Weighted clusters for the spin-1/2 ring-exchange model on a six-coordinated tetragonal net, J = (1, 1, 1), K = 0.2

Spins 1/2 sit on an infinite six-coordinated tetragonal net. Its 3D cell has four sites (A1 to A4), and A4(0,0,−1) is A4 shifted by (0,0,−1) cells. Each cell's twelve bonds form three symmetry classes:
class 1, J₁ = 1: A1–A2, A1–A3, A2–A4(0,0,−1), A3–A4 (making chains)
class 2, J₂ = 1: A1–A4(0,−1,0), A1–A4(0,−1,−1), A2–A3(1,0,0), A2–A3(1,0,−1) (making chains)
class 3, J₃ = 1: A1–A1(0,0,1), A2–A2(0,0,1), A3–A3(0,0,1), A4–A4(0,0,1) (making chains)
H = Σ J Sᵢ·Sⱼ + K Σ R counts each bond once, with K = 0.2 and ħ = 1. Each cell has a term R on the rings A1–A1(0,0,1)–A2(0,0,1)–A2, A1–A1(0,0,1)–A3(0,0,1)–A3, A2–A2(0,0,1)–A4–A4(0,0,−1) and A3–A3(0,0,1)–A4(0,0,1)–A4. It is the cyclic permutation of the four spins plus its inverse. Bound the ground-state energy per site, e.

Bounds are rounded outwards (lower ones down, upper ones up). Unless stated otherwise, gaps and percentages come from the printed numbers.

Let c₁, c₂, c₃ be the means of ⟨S·S⟩ over each class and r that of ⟨R⟩ over the rings. Then e = c₁ + c₂ + c₃ + 0.2 r. One bond has S·S = −3/4, 1/4 at total spin 0, 1, with levels −0.75, 0.25. R lies between −2 and 2. Term by term, e ≥ −3 × 0.75 − 0.4 = −2.6500.

Any state bounds e from above. These repeat a unit along the given cell vectors, perhaps with commuting or disjoint gates on top, so that interval arithmetic can evaluate them on the infinite lattice.
optimized unit | repeated by | e ≤
24 unentangled spins | (1,1,0) (1,−1,0) (0,0,3) | −0.4598
one 16-site and one 8-site cluster | (1,1,0) (1,−1,0) (0,0,3) | −0.5396
one 16-site and one 8-site cluster joined by four 4-site, two 3-site and one 2-site gate | (1,1,0) (1,−1,0) (0,0,3) | −0.5877

For Anderson's cluster bound, spread one cell's total couplings, 4 for c₁, 4 for c₂, 4 for c₃ and 0.8 for r, over the matching terms in a cluster, to make an operator W. Averaged over its symmetry copies, ⟨W⟩ = 4e in the ground state, so e ≥ λ/4 for its lowest eigenvalue λ. The weights can be tuned, and other terms added with weights that cancel over equivalent places, since neither changes that average. These are four of 34 clusters tried with tuned weights, each the best trade-off of bound and simplicity in its size range, except IV, picked as a weaker contrast:
I, a triangle with four of its ten neighbours: A1, A1(0,0,1), A4(0,−1,0), A3, A2(0,0,1), A2, A3(0,0,1)
II, a class-1 bond with eight of its ten neighbours: A1, A2, A1(0,0,−1), A2(0,0,1), A1(0,0,1), A2(0,0,−1), A3(1,0,0), A4(0,−1,−1), A4(0,−1,0), A3(1,0,−1)
III, a triangle with eight of its ten neighbours and two further sites: A1, A1(0,0,1), A4(0,−1,0), A4(0,−1,1), A4(0,−1,−1), A1(0,0,−1), A1(0,0,2), A3, A2(0,0,1), A2, A3(0,0,1), A3(0,0,−1), A2(0,0,2)
IV, a class-3 bond with its nine neighbours and two further sites: A1, A1(0,0,1), A4(0,−1,0), A4(0,−1,1), A4(0,−1,−1), A1(0,0,−1), A1(0,0,2), A3, A2(0,0,1), A2, A3(0,0,1), A4(0,0,1), A4(0,0,−1)

The table has certified lower bounds on e, with the number of free weights in brackets. The gap is from a row's best bound to the best trial state's energy, relative to 0.6377, that state's depth below the infinite-temperature energy 0.05.
cluster | sites | bonds by class | equal weights | tuned weights | added pair terms | added four-site terms | gap | seconds
I | 7 | 4+2+3 | −1.2400 | −0.9699 (2) | −0.9684 (3) | none free | 60% | <0.1
II | 10 | 3+8+6 | −1.0640 | −0.9166 (6) | −0.9150 (9) | −0.9086 (33) | 50% | 0.4
III | 13 | 6+6+9 | −0.9939 | −0.8224 (9) | −0.7926 (23) | not run | 32% | 2
IV | 13 | 6+6+7 | −1.0781 | −0.8762 (7) | −0.8094 (21) | not run | 35% | 3
On III, tuned weights close 42% of the gap from −0.9939 and added pair terms 7.3%.

Number the sites of III from 1 to 13. Each row's terms share its weight evenly.
for | terms | equal weight | mean in a ground state of that W | tuned weight
c₁ | 1–8, 2–9 | 4/3 | −0.008 | 1.97
c₁ | 1–10, 2–11 | 4/3 | −0.377 | 1.62
c₁ | 6–12, 7–13 | 4/3 | −0.455 | 0.41
c₂ | 1–3, 2–3 | 4/3 | −0.381 | 1.97
c₂ | 1–5, 2–4 | 4/3 | −0.231 | 1.54
c₂ | 4–7, 5–6 | 4/3 | −0.453 | 0.49
c₃ | 1–2 | 4/9 | 0.077 | 1.55
c₃ | 1–6, 2–7 | 8/9 | 0.033 | 1.56
c₃ | 3–4, 3–5 | 8/9 | 0.073 | 0.42
c₃ | 8–11, 9–10 | 8/9 | −0.424 | 0.2
c₃ | 8–12, 9–13 | 8/9 | −0.379 | 0.27
r | 1–2–9–10, 1–2–11–8 | 0.4 | −1.034 | 0.5
r | 2–7–13–9, 6–1–8–12 | 0.4 | −1.091 | 0.3
Equal weights let c₃ be −0.424 on 8–11 but 0.077 on the equivalent 1–2. Tuning gives these two terms the weights 0.10 and 1.6, and both means become −0.226 in a mixture of the tuned W's lowest states. For total Sᶻ = 1/2, 3/2, 5/2, 7/2, 9/2, W's lowest levels are −3.2908, −3.2540, −3.1544, −3.0010, −2.7723, and no other sector goes below the least of them. With these rounded weights, interval Cholesky factorization proves W ≥ −3.2909, so e ≥ −0.8228. The table's −0.8224 comes from a separate certificate, with the weights tuned to seven decimals.

That optimum still tells apart operators that the lattice makes equivalent. Added terms equalize the sets (a), (b) and (c) in turn, each the best of up to four tried, using five of the 14 further free weights.
set | added terms | mean just before its turn | weight
(a) | S·S on 8–13, 9–12 | 0.105 | 0.23
(a) | S·S on 10–11 | −0.332 | −0.23
(b) | S·S on 3–8, 3–9 | −0.021 | −0.12
(b) | S·S on 4–11, 5–10 | 0.132 | 0.2
(b) | S·S on 4–13, 5–12 | −0.051 | −0.08
(c) | S·S on 8–9 | −0.144 | −0.13
(c) | S·S on 8–10, 9–11 | 0.028 | 0.12
(c) | S·S on 10–12, 11–13 | −0.082 | 0.01
The 13 earlier weights are now 1.94, 1.86, 0.2, 1.87, 1.76, 0.37, 1.57, 1.3, 0.56, 0.37, 0.2, 0.55, 0.25. With this rounding, W ≥ −3.1937, so e ≥ −0.7985, a gain of 0.0243. With unrounded weights, the three steps bring 70%, 20% and 9% of the gain (99% in all, owing to rounding). The table's −0.7926 comes from a separate certificate, with all 23 free weights tuned to seven decimals.

The best lower bound is the table's entry for III with added pair terms, whose certificate isn't printed. So −0.7926 ≤ e ≤ −0.5877, which is 0.1279 to 0.3328 below the unentangled state's −0.4598. Diagonalizing 20 sites with periods (1,0,1) (0,1,2) (0,1,−3) gives an uncertified −0.6616.
uncertified mean | optimum of cluster III | best trial state | difference × coefficient in e
c₁ | −0.2447 | −0.2332 | 0.0115
c₂ | −0.1650 | −0.1538 | 0.0112
c₃ | −0.1903 | −0.1662 | 0.0241
r | −0.9624 | −0.1726 | 0.1580
The last column adds up to 0.2048, which differs from cluster III's gap of 0.2049 owing to rounding.

Retuning cluster III, without added terms, at other values of K gives these bounds, beside its uncertified means:
K | e ≥ | c₁ | c₂ | c₃ | r
−0.4 | −1.0754 | −0.33 | −0.08 | −0.29 | 0.95
−0.2 | −0.9039 | −0.37 | −0.08 | −0.30 | 0.75
0 | −0.7864 | −0.38 | −0.10 | −0.30 | 0.36
0.4 | −1.0402 | −0.22 | −0.13 | −0.18 | −1.27
0.6 | −1.3082 | −0.19 | −0.10 | −0.18 | −1.39
1 | −1.8801 | −0.18 | −0.07 | −0.17 | −1.46
Used as a trial state at another K, the original ground state has energy e + (r)(K − 0.2), which can't be below that row's bound. Since e ≤ −0.5877, K = 1 gives r ≥ (−1.8801 + 0.5877)/0.8 ≥ −1.616 and K = −0.2 gives r ≤ (−0.9039 + 0.5877)/(−0.4) ≤ 0.791.